Bound states of a waveguide junction with three leads

· · · · A · ·
↑ · · B C D ·
E F · G · H →
I J K L · · ·
· M N · · · ·
· · ↓ · · · ·

The lettered columns are 2, 1, 1, 2, 1 and 1 wide, and the rows, from the top, 2, 2, 1, 1 and 2 high. Each arrow continues its row or column to infinity. With hard walls, bound the eigenvalues λₙ of −∇² below the continuum.

Bounds are rounded outwards (lower ones down, upper ones up). Gaps and binding energies come from the printed numbers.

The leads are 1 and 2 wide, so the continuum's edge is π²/4 = 2.467401. Hersch's method gives each shared border its own number p, and adds p∫ψ² over that border to the energy on one side and −p∫ψ² on the other, which changes nothing in total. Each piece then separates into intervals with these Robin coefficients at their ends (∞ at walls), and λ₁ is at least the lowest piece's level. The table gives each interval's two coefficients and its ground state, with rounded constants and coordinates measured within the piece, and adds up the exact levels, each rounded down.

piece | x ends: ground state | y ends: ground state | level ≥
A | (∞, ∞): sin(πx) | (−2.8, ∞): sinh(2.80(2−y)) | 9.869 − 7.840 = 2.029
B | (∞, 0.3): sin(0.940x) | (0.7, ∞): sin(1.07(2−y)) | 0.883 + 1.153 = 2.036
C | (−0.3, 0.8): sin(0.472(1−x) + 0.53) | (∞, 2.8): sin(1.35y) | 0.222 + 1.813 = 2.035
D | (−0.8, ∞): sin(0.759(1−x)) | (2, ∞): sin(1.29(2−y)) | 0.576 + 1.651 = 2.227
E | (∞, 0.7): sin(1.07x) | (0.3, 0.65): cos(0.926y − 0.31) | 1.153 + 0.856 = 2.009
F | (−0.7, ∞): sin(0.921(1−x)) | (−0.5, ∞): sin(1.17(1−y)) | 0.847 + 1.358 = 2.205
G | (∞, ∞): sin(πx/2) | (0.7, −0.7): exp(0.7y) | 2.467 − 0.490 = 1.977
H | (∞, 2.8): sin(2.43x) | (∞, −2): sinh(1.92y) | 5.892 − 3.668 = 2.224
I | (∞, −0.4): sin(0.380x) | (∞, −0.3): sin(1.35y) | 0.144 + 1.829 = 1.973
J | (0.4, 0.7): cos(0.995x − 0.38) | (0.6, 0.5): cos(1.00y − 0.54) | 0.990 + 1.004 = 1.994
K | (−0.7, −0.8): cosh(1.31x − 0.60) | (0.8, ∞): sin(1.96(1−y)) | −1.712 + 3.836 = 2.124
L | (0.8, ∞): sin(1.10(2−x)) | (∞, −0.7): sin(0.921y) | 1.209 + 0.847 = 2.056
M | (∞, −0.1): sin(1.50x) | (∞, −0.6): sinh(0.395y) | 2.263 − 0.157 = 2.106
N | (0.1, ∞): sin(1.63(1−x)) | (2.8, −0.8): sinh(0.757y + 0.28) | 2.663 − 0.573 = 2.090

The lead at E, with p = −0.65, has π²/4 − 0.65² ≥ 2.044 and the leads at H and N, with p = −2.8, have π² − 2.8² ≥ 2.029. So λ₁ ≥ 1.973.

Cutting off a lead 1.5 widths down with a Robin wall of coefficient κ leaves a tail that costs at least its threshold minus κ². So λₙ is at least the smaller of that and the cut region's n-th level, which finite elements bound by Lehmann–Goerisch. The same functions, with tails that decay at the rate κ, give upper bounds. Binding is the edge minus the upper bound.

n | widest lead's κ | lower | upper | binding/edge | gap/binding
1 | 0.38 | 2.32282 | 2.32289 | 5.86% | 0.048%
2 | 0.3344 | 2.35545 | 2.35551 | 4.53% | 0.054%

Neumann cuts at the arrows' tails (Robin ones in narrower leads) leave level 3 at or above 3.226, so exactly two levels lie below the edge. The maps give the trial probabilities in percent (uncertified), with the sign of ψ, or ± where both signs matter.

n = 1, with 1% in the leads:
 ·  ·  ·  · <1  ·
 ·  ·  · 56 22  4
 1 <1  · 14  · <1
<1 <1 <1  2  ·  ·
 · <1 <1  ·  ·  ·

n = 2, with 39% in the leads:
  ·   ·   ·   ·  <1   ·
  ·   ·   ·  −1  −1  <1
+33  +4   ·  <1   ·  <1
+13  +6  +1  <1   ·   ·
  ·  +1  +1   ·   ·   ·